Weighted clusters for the spin-3/2 Heisenberg model on the rectangular lattice, J = (1, 0.4)

Spins 3/2 sit on the infinite rectangular lattice (a square lattice of coupled chains). Its 2D cell has one site (A), and A(1,0) is A shifted by (1,0) cells. Each cell's two bonds form two symmetry classes:
class 1, J₁ = 1: A–A(1,0) (making chains)
class 2, J₂ = 0.4: A–A(0,1) (making chains)
H = Σ J Sᵢ·Sⱼ counts each bond once, with ħ = 1. Bound the ground-state energy per site, e.

Bounds are rounded outwards (lower ones down, upper ones up), and a tiny safety margin can shift even round values. Gaps and percentages come from the printed numbers.

Let c₁, c₂ be the means of ⟨S·S⟩ over each class. Then e = c₁ + 0.4 c₂. Adding angular momenta shows 2c₁ ≥ −6 on a two-arm star (A, A(1,0), A(−1,0)) and 2c₁ + c₂ ≥ −33/4 on a three-arm star (A, A(1,0), A(−1,0), A(0,1)). Multiplying by 0.1 and 0.4 and summing gives e ≥ −3.9000.

Any state bounds e from above. These repeat a unit along the given cell vectors, perhaps with commuting or disjoint gates on top, so that interval arithmetic can evaluate them on the infinite lattice.
optimized unit | repeated by | e ≤
two unentangled spins | (1,1) (1,−1) | −3.15 + 10⁻⁶
two spins with 4 commuting gates exp(−iθSᶻSᶻ), one a bond, in local axes | (1,1) (1,−1) | −3.4795
one 8-site cluster | (2,−2) (1,3) | −3.4314
one 8-site and one 6-site cluster joined by four 2-site gates | (3,1) (2,−4) | −3.4820

For Anderson's cluster bound, spread one cell's total couplings, 1 for c₁ and 0.4 for c₂, over the matching terms in a cluster, to make an operator W. Averaged over its symmetry copies, ⟨W⟩ = e in the ground state, so e ≥ λ for its lowest eigenvalue λ. The weights can be tuned, and other terms added with weights that cancel over equivalent places, since neither changes that average. These are five of 15 clusters tried with tuned weights, each the best trade-off of bound and simplicity in its size range, except IV, picked as a weaker contrast:
I, a class-2 bond with two of its six neighbours: A, A(0,1), A(−1,0), A(1,0)
II, A with its four neighbours: A, A(0,1), A(0,−1), A(1,0), A(−1,0)
III, a class-1 bond with four of its six neighbours: A, A(1,0), A(−1,0), A(0,1), A(0,−1), A(2,0)
IV, a class-2 bond with four of its six neighbours: A, A(0,1), A(1,0), A(−1,0), A(1,1), A(−1,1)
V, A with its four neighbours and two further sites: A, A(0,1), A(0,−1), A(1,0), A(−1,0), A(2,0), A(−2,0)

The table has certified lower bounds on e, with the number of free weights in brackets. The gap is from a row's best bound to the best trial state's energy, relative to that energy's magnitude, 3.4820.
cluster | sites | bonds by class | equal weights | tuned weights | added pair terms | added four-site terms | gap | seconds
I | 4 | 2+1 | −3.8561 | none free | none free | none free | 11% | <0.1
II | 5 | 2+2 | −3.7626 | none free | none free | none free | 8.1% | <0.1
III | 6 | 3+2 | −3.8337 | −3.7479 (2) | −3.7377 (8) | −3.7377 (11) | 7.3% | 0.6
IV | 6 | 4+3 | −3.9577 | −3.8545 (1) | −3.8545 (2) | none free | 11% | 0.4
V | 7 | 4+2 | −3.8957 | −3.7388 (1) | −3.7373 (4) | not run | 7.3% | 1
On V, tuned weights close 38% of the gap from −3.8957 and added pair terms 0.36%. The 5 sites of II beat the 6 of IV by 0.0919.

Number the sites of V from 1 to 7. Each row's terms share its weight evenly.
for | terms | equal weight | mean in a ground state of that W | tuned weight
c₁ | 1–4, 1–5 | 0.5 | −2.386 | 0.9
c₁ | 4–6, 5–7 | 0.5 | −3.286 | 0.1
c₂ | 1–2, 1–3 | 0.4 | −2.649 | 0.4
Equal weights let c₁ be −3.286 on 4–6 but −2.386 on the equivalent 1–4. Tuning gives these two terms the weights 0.050 and 0.45, and both means become −2.792 in a mixture of the tuned W's lowest states. For total Sᶻ = 1/2, 3/2, 5/2, 7/2, 9/2, W's lowest levels are −3.7405, −3.7405, −3.7055, −3.6553, −3.5887, and no other sector goes below the least of them. With these rounded weights, interval Cholesky factorization proves W ≥ −3.7406, so e ≥ −3.7406. The table's −3.7388 comes from a separate certificate, with the weights tuned to seven decimals.

That optimum still tells apart operators that the lattice makes equivalent. Added terms equalize the set below, the best of up to four tried, using one of the three further free weights.
added terms | mean beforehand | weight
S·S on 1–6, 1–7 | 2.209 | 0.19
S·S on 4–5 | 2.201 | −0.19
The three earlier weights are now 0.799, 0.201, 0.4. With this rounding, W ≥ −3.7374, so e ≥ −3.7374, a gain of 0.0032. The table's −3.7373 comes from a separate certificate, with all four free weights tuned to seven decimals.

The best lower bound is the table's entry for V with added pair terms, whose certificate isn't printed. So −3.7373 ≤ e ≤ −3.4820, which is 0.3320 to 0.5873 below the unentangled state's −3.15. Quantum Monte Carlo on 900 sites at temperature 1/20 gives an uncertified −3.5594 ± 0.0006, 70% of the way from the lower bound to the upper.
uncertified mean | optimum of cluster V | best trial state | difference × coefficient in e
c₁ | −2.7880 | −2.6910 | 0.0970
c₂ | −2.3732 | −1.9775 | 0.1583
The last column adds up to 0.2553, which is cluster V's gap.

Retuning cluster III, without added terms, at other values of J₂ gives these bounds, beside its uncertified means:
J₂ | e ≥ | c₁ | c₂
−0.2 | −3.2935 | −2.91 | 1.91
0 | −3.0001 | −3.00 | 0.00
0.2 | −3.3070 | −2.90 | −2.05
0.6 | −4.2282 | −2.75 | −2.47
0.8 | −4.7313 | −2.68 | −2.56
1.2 | −5.7811 | −2.56 | −2.68
Used as a trial state at another J₂, the original ground state has energy e + (c₂)(J₂ − 0.4), which can't be below that row's bound. Since e ≤ −3.4820, J₂ = 1.2 gives c₂ ≥ (−5.7811 + 3.4820)/0.8 ≥ −2.874 and J₂ = 0 gives c₂ ≤ (−3.0001 + 3.4820)/(−0.4) ≤ −1.204.